Ground state of 18 particles with the Coulomb repulsion 1/r in a 3D harmonic trap

18 identical classical particles move in 3 dimensions, each with the energy U = ρ²/2 at distance ρ from the centre. Each of the 153 pairs adds v = 1/r, with r the straight-line distance. Enclose the lowest energy E₀ over all configurations.

Bounds, including the cost of any other n, are rounded outwards (lower ones down, upper ones up). Gaps come from the printed bounds.

The tangent in r² at r = 2.63 gives v ≥ 0.57034 − 0.027486r² (rounded outwards). As Σ_pairs r² ≤ 18 Σρ², each particle is left with U − 0.494748ρ² ≥ 0, and E₀ ≥ 87.26.

The best of 600 numerical descents (point group D5h), with its particles grouped by ρ, and with distances and energies from the unrounded positions:
particles | ρ | nearest r | ΣU | Σv within
1 | 0 | 1.934 | 0 | 0
17 | 1.934 | 1.64 to 1.71 | 31.806 | 54.824
Pairs between rows add 8.788. The total, verified and rounded up, gives E₀ ≤ 95.418.

Let K(x, x′) = Σ_m K_m(ρ, ρ′) P_m(cos γ), with Legendre polynomials of the angle γ at the centre. If each K_m is a positive semidefinite form in a few functions of ρ, then Σ_ij K, with i = j included, is a sum of squares. Subtracting it and sharing the one-body terms among the pairs gives E₀ ≥ 153 min [v − 2K(x, x′) + W(x) + W(x′)] with W = [U − K(x, x)]/17. With functions adapted to the trial configuration above, a semidefinite program picks K at sampled positions, and the minimum is then bounded rigorously on small cells, and far out by the growth of U. Its dual, the relaxed optimum, is a pair distribution that no configuration need have. The table gives its (uncertified) particle count and mean ρ in zones cut midway between the rows above. Gaps are relative to 18a|v′(a)| = 11.0, with a = 1.64 the median nearest distance.
functions for m = 0, 1, … | relaxed optimum | lower bound | gap | seconds
3 1 1 | 0.63 at 0.37, 17.37 at 1.82 | 91.22 | 38% | 6.9
4 2 1 1 1 | 0.02 at 0.42, 17.98 at 1.81 | 94.22 | 11% | 6.3
4 3 2 2 1 1 1 | 1.02 at 0.08, 16.98 at 1.93 | 95.303 | 1.0% | 7.1
5 4 3 3 2 2 1 1 1 | 1.01 at 0.01, 16.99 at 1.93 | 95.345 | 0.66% | 8.8
6 4 4 3 3 2 2 2 1 1 1 0 1 | 1 at ≈0, 17 at 1.93 | 95.357 | 0.55% | 10

A harmonic costs nothing on a thin shell where its own sum vanishes. On the trial's largest row, the unrounded angles give Σ_ij P_m(cos γ) = 0, 0.01, 0, 0.07, 1.72, 3.7, 65.13, 32.65, 0.0001, 14.85, 4.12, 6.1 for m = 1 to 12. Of the best kernel's gap of 0.061 (with shares from unrounded values), 53% is the trial's Σ_ij K, led by m = 5 (31%), m = 6 (14%), m = 10 (4%) and m = 4 (3%). Passing from sampled positions to whole cells loses 4%, and the rest is pairs above the minimum.

The number n of particles with ρ < 0.9375 is 1 in the trial and 1 in the best kernel's relaxed optimum. Once n is fixed, pairs with two, one or no particles there can have separate minima. For n = 1 a new kernel gives 17 × 0.623622 + 136 × 0.623204 ≥ 95.357. One more kernel is made for n = 0 and one for n = 2 to 18 together (29 s in all), and each n takes the best bound from any kernel, the earlier ones included:
n | E, at least
0 | 95.559
1 | 95.357
2 | 95.502
3 | 95.679
4 to 18 | 95.852
Every ground state thus has n = 1, and any other n costs at least 0.084 more. In all, 95.357 ≤ E₀ ≤ 95.418, a gap of 0.55% against the tangent's 74%.